Stark shift of acrylonitrile at 80 kV/cm

Treat acrylonitrile (SMILES C=CC#N) as a rigid rotor with principal axes a, b and c, ignoring nuclear spin. Its calculated dipole (B3LYP/def2-SVPD) is 3.96 D along the a axis and 0.69 D along the b axis. With no angular momentum about the field, a state is a function of the field's direction n = (x, y, z) in the frame (a, b, c). In GHz, with its rounded rotational constants, a coupling of 0.5034 per D·kV/cm and L = −i n×∇ on the unit sphere,

H = 50.7 L_x² + 4.91 L_y² + 4.47 L_z² − 159x − 28y.

Bound its lowest eigenvalue E, and how well 80 kV/cm orients the dipole. All claims are about this model, not about experiment.

Bounds, including derived ones and any figure marked "at least", are rounded outwards (lower ones down, upper ones up), and the field term's minimum is rounded down. Gaps and percentages come from the printed bounds.

The field term alone gives E ≥ −161.447. To use the kinetic energy, take Barta's bound E ≥ min Hψ/ψ with ψ = exp(k·n). The linear part of this local energy is (9.38k_x − 159)x + (55.17k_y − 28)y, when k_z = 0, and the rest is −50.7(n×k)_x² − 4.91(n×k)_y² − 4.47(n×k)_z². Cancelling the linear part, with k ≈ (17, 0.508, 0), proves E ≥ −1424, worse than before. The better choice k = (3.7, 0.3, 0) has

Hψ/ψ ≈ −124.294x − 11.449y − 0.402x² + 9.923xy − 61.194y² − 71.781z².

Add 71.79(x² + y² + z² − 1), which is zero, and complete the squares:

71.39(x + 0.0695y − 0.8706)² + 10.25(y − 0.1371)² + 0.0091z² − 126.085.

Done in exact fractions, this gives E ≥ −126.09.

From above, k = (4.06, 0.33, 0) has |⟨n⟩| = coth 2|k| − 1/(2|k|) = 0.87725226, with |k| = 4.0733893, and energy (0.87725226/4.0733893)(4.69·4.06² + 27.585·0.33² − 159·4.06 − 28·0.33). Hence E ≤ −123.718.

For a convergent ladder, keep the spherical harmonics up to J, and within the rest replace the field term by its minimum, about −161.447. That lowers H and leaves only shell J + 1 coupled; higher shells lie above 4.47(J + 2)(J + 3) − 161.447. At J = 0 the coupled levels solve E = −159²/[3(−152.1 − E)] − 28²/[3(−106.3 − E)], the rest of shell 1 lies at −105.8, and the bound is the least of all these.

J | lower | Ritz (upper) | gap/|E| | time
0 | −196 | 0 | 158% | 5 ms
1 | −181 | −88 | 75% | 5 ms
2 | −158 | −114 | 36% | 6 ms
3 | −133 | −121 | 9.7% | 8 ms
4 | −124.35 | −123.46 | 0.72% | 6 ms
5 | −123.794 | −123.738 | 0.045% | 10 ms
6 | −123.7667 | −123.7640 | 0.0022% | 10 ms
7 | −123.76560 | −123.76551 | 7.3×10⁻⁵% | 10 ms
8 | −123.76557 | −123.76556 | 8.1×10⁻⁶% | 20 ms

So the exponentials miss E by 1.9% from below and 0.038% from above, and the ladder passes them at J = 4 and J = 5. Second-order perturbation theory, −(159²/9.38 + 28²/55.17)/3 = −903, is too low by at least 770. Harmonic libration about the field, with quanta 37.99 and 45.06, gives half their sum less 161.447, or −119.9, too high by at least 3.8. Taken alone, the dipole along a gives [−122.77, −122.76] and the dipole along b gives [−4.5600, −4.5599]; their sum is too low by at least 3.5.

E is concave in the field, and its slope against the relative field is −√(159² + 28²)⟨cos⟩, for the angle between dipole and field. At 79.2 and 80.8 kV/cm it is at least −122.356 and −125.1762, against at most −123.7655 midway. So (−122.356 + 123.7655)/0.01 ≤ √(159² + 28²)⟨cos⟩ ≤ (−123.7655 + 125.1762)/0.01, and for acrylonitrile ⟨cos⟩ lies in [0.87304, 0.87379]. The last Ritz state has ⟨n⟩ = (0.874, 0.071, 0), uncertified, for a dipole along (0.985, 0.173, 0). The next eigenvalue of this H, 9.38 above E without a field, lies in [−56.18262, −56.18233] by the last row's matrices, which is 67.5829 to 67.5833 above it.

Gaps and ratios use the printed bounds unless stated. Intermediate decimals and uncertified values are each rounded from full precision. The comparisons with E use the table's best bounds, which are tighter than the worked exponentials'.